Weighted cluster bounds for the extended Hubbard model on a two-dimensional net with four-rings, pentagons and three sites per cell at n = 4/9

Spin-½ electrons move on an infinite two-dimensional lattice with sites A, B and C in each cell. Each cell's bonds, with the far end's cell offset in brackets, are of three types:
  α: A–B, A–C
  β: A–A(1,0), A–A(1,1)
  γ: B–C(0,1)
Coordination numbers are 6 for A, and 2 for B and C.

  H = Σ_bonds [−t T_ij + V n_i n_j] + Σ_sites U d_i,

with T_ij = Σ_σ (c†_iσ c_jσ + h.c.), n_i = n_i↑ + n_i↓ and d_i = n_i↑ n_i↓. Here t = 1, V = 1.5 and U = 5. There are n = 4/9 electrons per site, or 4/3 per cell, and e is the ground-state energy per site. How well do clusters of 2 to 8 sites bound e from below?

Bounds are rounded outwards (lower ones down, upper ones up), and levels are rounded down unless marked “about”. Unless stated otherwise, gaps and percentages come from the printed numbers.

Single bonds. Sharing each site's terms equally among its bonds writes H − μ Σ n_i, with μ = −2, as a sum of two-site operators h.
  α, 2 per cell (1 = A, 2 = B): h = −T_12 + 1.5 n_1 n_2 + (5/6) d_1 + 2.5 d_2 + (1/3) n_1 + n_2. With N = 0 to 4 electrons the lowest levels are 0, 2/3 − (1/3)√10 ≥ −0.3875, 0.4447, 20/3 − (1/6)√85 ≥ 5.1300 and 12.
  β, 2 per cell (1 = A, 2 = A): h = −T_12 + 1.5 n_1 n_2 + (5/6)(d_1 + d_2) + (1/3)(n_1 + n_2). The levels are 0, −2/3, 11/6 − (1/3)√37 ≥ −0.1943, 23/6 and 9.
  γ, 1 per cell (1 = B, 2 = C): h = −T_12 + 1.5 n_1 n_2 + 2.5(d_1 + d_2) + (n_1 + n_2). The levels are 0, 0, 4 − 0.5√17 ≥ 1.9384, 7.5 and 15.
A cell has ⟨Σ n_i⟩ = 4/3, so e ≥ [2 × (−0.3875) + 2 × (−0.6667) + 0 − 2 × 4/3]/3 ≥ −1.5917.

Upper bounds come from trial states. Uncorrelated sites, filled at random so as to minimize just the on-site terms, have energy 40/81. A Hartree–Fock state in a tripled cell (local spins up to 0.31, a net spin of 0.11 per site, densities that differ by up to 0.31 on equivalent sites) gives e ≤ −0.5202. Separate strips holding 13/15 of the bonds, in matrix-product states of bond dimension 120, give e ≤ −0.5255. A gap is the distance from a lower bound to −0.5255, relative to the energy 40/81 + 0.5255 ≈ 1.0193 gained over the uncorrelated sites.

Anderson's clusters. Averaging a ground state over the lattice's symmetries keeps its energy and gives equivalent terms equal means. The equivalent sites are B ~ C. So if a cluster operator h has the same total coefficient, for each type of term, as one cell of H − μ Σ n_i, then 3e − (4/3)μ = ⟨h⟩, which is at least the lowest level λ of h over all sectors of particle number and Sᶻ. Each bound has its own best μ, and a cluster's means refer to a mixture of the lowest states of h with the right density. Several clusters (I, II, …) may share h, and then their λ add. In equal sharing, each of them counts once for every symmetric copy that it has per cell. The table gives the lower bound on e when each total is shared equally, and when the shares are optimized. Sites are named by position, so B10 is site B of cell (1,0).
row | sites | shape | bonds | largest sector | equal weights | optimized | gap | seconds
(a) | A00 B00 C01; A00 B00 A11 | path; path | 1α 1γ; 1α 1β | 9 | −1.2984 | −1.2274 | 69% | 0.1
(b) | A00 B00 C01 A11 | path | 1α 1β 1γ | 36 | −1.2541 | −1.1910 | 65% | 0.1
(c) | A00 B00 A01 C01 A11 | 5-ring | 2α 2β 1γ | 100 | −1.0191 | −1.0181 | 48% | 0.1
(d) | A00 A10 B10 A11 C11 A21 | 4-ring, two 5-rings | 2α 4β 1γ | 400 | −0.8807 | −0.8778 | 35% | 0.3
(e) | A00 A10 B10 C10 A11 C11 A21 | 4-ring, two 5-rings, one dangling site | 3α 4β 1γ | 1225 | −0.8811 | −0.8244 | 29% | 1
(f) | A00 B00 A01 C01 B10 A11 C11 | 5-ring, two dangling sites | 3α 2β 2γ | 1225 | −0.9775 | −0.9339 | 40% | 1
(g) | A00 B00 A01 C01 A10 B10 A11 C11 | two 5-rings | 4α 3β 2γ | 4900 | −0.8703 | −0.8451 | 31% | 9
With equal weights (e) and (f) each lose to some smaller cluster. Optimized, (e) with 7 sites beats every equal-weight row.

Number the sites as listed, from 1. Row (a) has bonds α 12, γ 23 in I and α 12, β 13 in II. Its optimized weights, at μ = −0.57, round to
  h on I = −0.8 T_12 − T_23 + 0.47 d_1 + 4.31 d_2 + 1.17 d_3 + 0.62 n_1 n_2 + 1.5 n_2 n_3 + 0.09 n_1 + 0.92 n_2 + 0.33 n_3.
  h on II = −1.2 T_12 − 2 T_13 + 3.55 d_1 + 0.98 d_3 + 4.52 d_2 + 2.38 n_1 n_2 + 3 n_1 n_3 + 0.12 n_1 + 0.36 n_3 − 0.11 n_2.
With 0, 1, 2, … electrons the lowest levels are about 0.00, −0.756, −0.755, 0.09, 1.48, 7.37, 17.11 on I; 0.00, −2.165, −2.167, −0.29, 4.32, 16.13, 31.31 on II. The proved minima give e ≥ [−0.7565 − 2.1671 − 0.57 × 4/3]/3 ≥ −1.2279. A separate certificate, not shown, has less rounded coefficients, and its own minima over all particle numbers give −1.2274.

Row (c) has bonds α 12 34, β 15 35, γ 24. Its optimized weights, at μ = 1.58, round to
  h = −2(T_12 + T_34)/2 − 2(T_15 + T_35)/2 − T_24 + 3.73(d_1 + d_3)/2 + 1.27 d_5 + 10(d_2 + d_4)/2 + 3(n_1 n_2 + n_3 n_4)/2 + 3(n_1 n_5 + n_3 n_5)/2 + 1.5 n_2 n_4 − 1.19(n_1 + n_3)/2 − 0.39 n_5 − 3.16(n_2 + n_4)/2.
The levels are about 0.00, −3.13, −5.161, −5.156, −4.37, −1.78, 1.84, 8.44, 16.12, 24.81, 35.52. The proved minimum gives e ≥ [−5.1610 + 1.58 × 4/3]/3 ≥ −1.0182. A separate certificate with less rounded coefficients gives −1.0181.

Row (d) has bonds α 23 45, β 12 14 26 46, γ 35. Its optimized weights, at μ = 0.98, round to
  h = −2(T_23 + T_45)/2 − 2(T_12 + T_14 + T_26 + T_46)/4 − T_35 + 2.05(d_1 + d_6)/2 + 2.95(d_2 + d_4)/2 + 10(d_3 + d_5)/2 + 3(n_2 n_3 + n_4 n_5)/2 + 3(n_1 n_2 + n_1 n_4 + n_2 n_6 + n_4 n_6)/4 + 1.5 n_3 n_5 − 0.64(n_1 + n_6)/2 − 0.34(n_2 + n_4)/2 − 1.96(n_3 + n_5)/2.
The levels are about 0.00, −2.51, −3.940, −3.940, −3.61, −2.74, −1.80, 1.62, 5.58, 11.94, 18.76, 27.85, 39.12. The proved minimum gives e ≥ [−3.9401 + 0.98 × 4/3]/3 ≥ −0.8779. A separate certificate with less rounded coefficients gives −0.8778.

Row (e) has bonds α 23 24 56, β 12 15 27 57, γ 36. In its certificate, at μ = 0.66, h is the sum over rows of the coefficient times the average of the operators.
operators | equal share | mean at equal shares (uncertified) | optimized coefficient, rounded
T_ij on α bonds, total −2:
  T_23 | 1/3 | 0.43 | −1.03
  T_24 | 1/3 | 0.88 | −0.38
  T_56 | 1/3 | 0.80 | −0.59
T_ij on β bonds, total −2:
  T_12, T_27 | 1/2 | 0.64 | −0.99
  T_15, T_57 | 1/2 | 0.59 | −1.01
d_i on A, total 5:
  d_1, d_7 | 1/2 | 0.01 | 1.59
  d_2 | 1/4 | 0.06 | 2.7
  d_5 | 1/4 | 0.03 | 0.71
d_i on B and C, total 10:
  d_3 | 1/3 | 0.004 | 5.1
  d_4 | 1/3 | 0.003 | 0.26
  d_6 | 1/3 | 0.01 | 4.64
n_i n_j on α bonds, total 3:
  n_2 n_3 | 1/3 | 0.11 | 1.04
  n_2 n_4 | 1/3 | 0.10 | 0.94
  n_5 n_6 | 1/3 | 0.12 | 1.02
n_i n_j on β bonds, total 3:
  n_1 n_2, n_2 n_7 | 1/2 | 0.08 | 2.3
  n_1 n_5, n_5 n_7 | 1/2 | 0.05 | 0.7
n_i on A, total −0.66:
  n_1, n_7 | 1/2 | 0.29 | −0.3
  n_2 | 1/4 | 0.50 | −0.34
  n_5 | 1/4 | 0.45 | −0.02
n_i on B and C, total −1.32:
  n_3 | 1/3 | 0.36 | −0.54
  n_4 | 1/3 | 0.56 | −0.19
  n_6 | 1/3 | 0.51 | −0.59
The terms that leave no choice add −T_36 + 1.5 n_3 n_6.
The levels are about 0.00, −2.12, −3.350, −3.354, −3.358, −3.21, −2.77, −1.95, −0.88, 1.74, 5.03, 11.14, 19.35, 29.39, 41.04. The proved minimum gives e ≥ [−3.3578 + 0.66 × 4/3]/3 ≥ −0.8260. A separate certificate with less rounded coefficients gives −0.8244. Equal weights let ⟨T_24⟩ exceed ⟨T_23⟩ by 0.45, and the optimum brings both to about 0.53.

Reweighting (e) gains 0.0567, or 16% of its gap at equal weights. By the unrounded bounds of separate runs, reweighting only T_ij gives 40% of that gain, only d_i gives 27%, only n_i gives 25% and only n_i n_j gives 8%. Reweighting all but T_ij gives 60%, all but d_i gives 76%, all but n_i gives 93% and all but n_i n_j gives 92%.

The gap 0.2989 of (e) splits among the terms of H by the difference of their uncertified means:
term | coefficient per site | mean in the bound | in the best trial state | part of the gap
T_ij on α bonds | −2/3 | 0.531 | 0.437 | 0.063
T_ij on β bonds | −2/3 | 0.641 | 0.241 | 0.267
T_ij on γ bonds | −1/3 | 0.893 | 0.946 | −0.018
d_i on A | 5/3 | 0.019 | 0.010 | −0.015
d_i on B and C | 10/3 | 0.008 | 0.010 | 0.007
n_i n_j on α bonds | 1 | 0.102 | 0.095 | −0.007
n_i n_j on β bonds | 1 | 0.060 | 0.048 | −0.012
n_i n_j on γ bonds | 0.5 | 0.065 | 0.093 | 0.014

Result: −0.8244 ≤ e ≤ −0.5255, a gap of 29%. The lower bound comes from the separate certificate for row (e).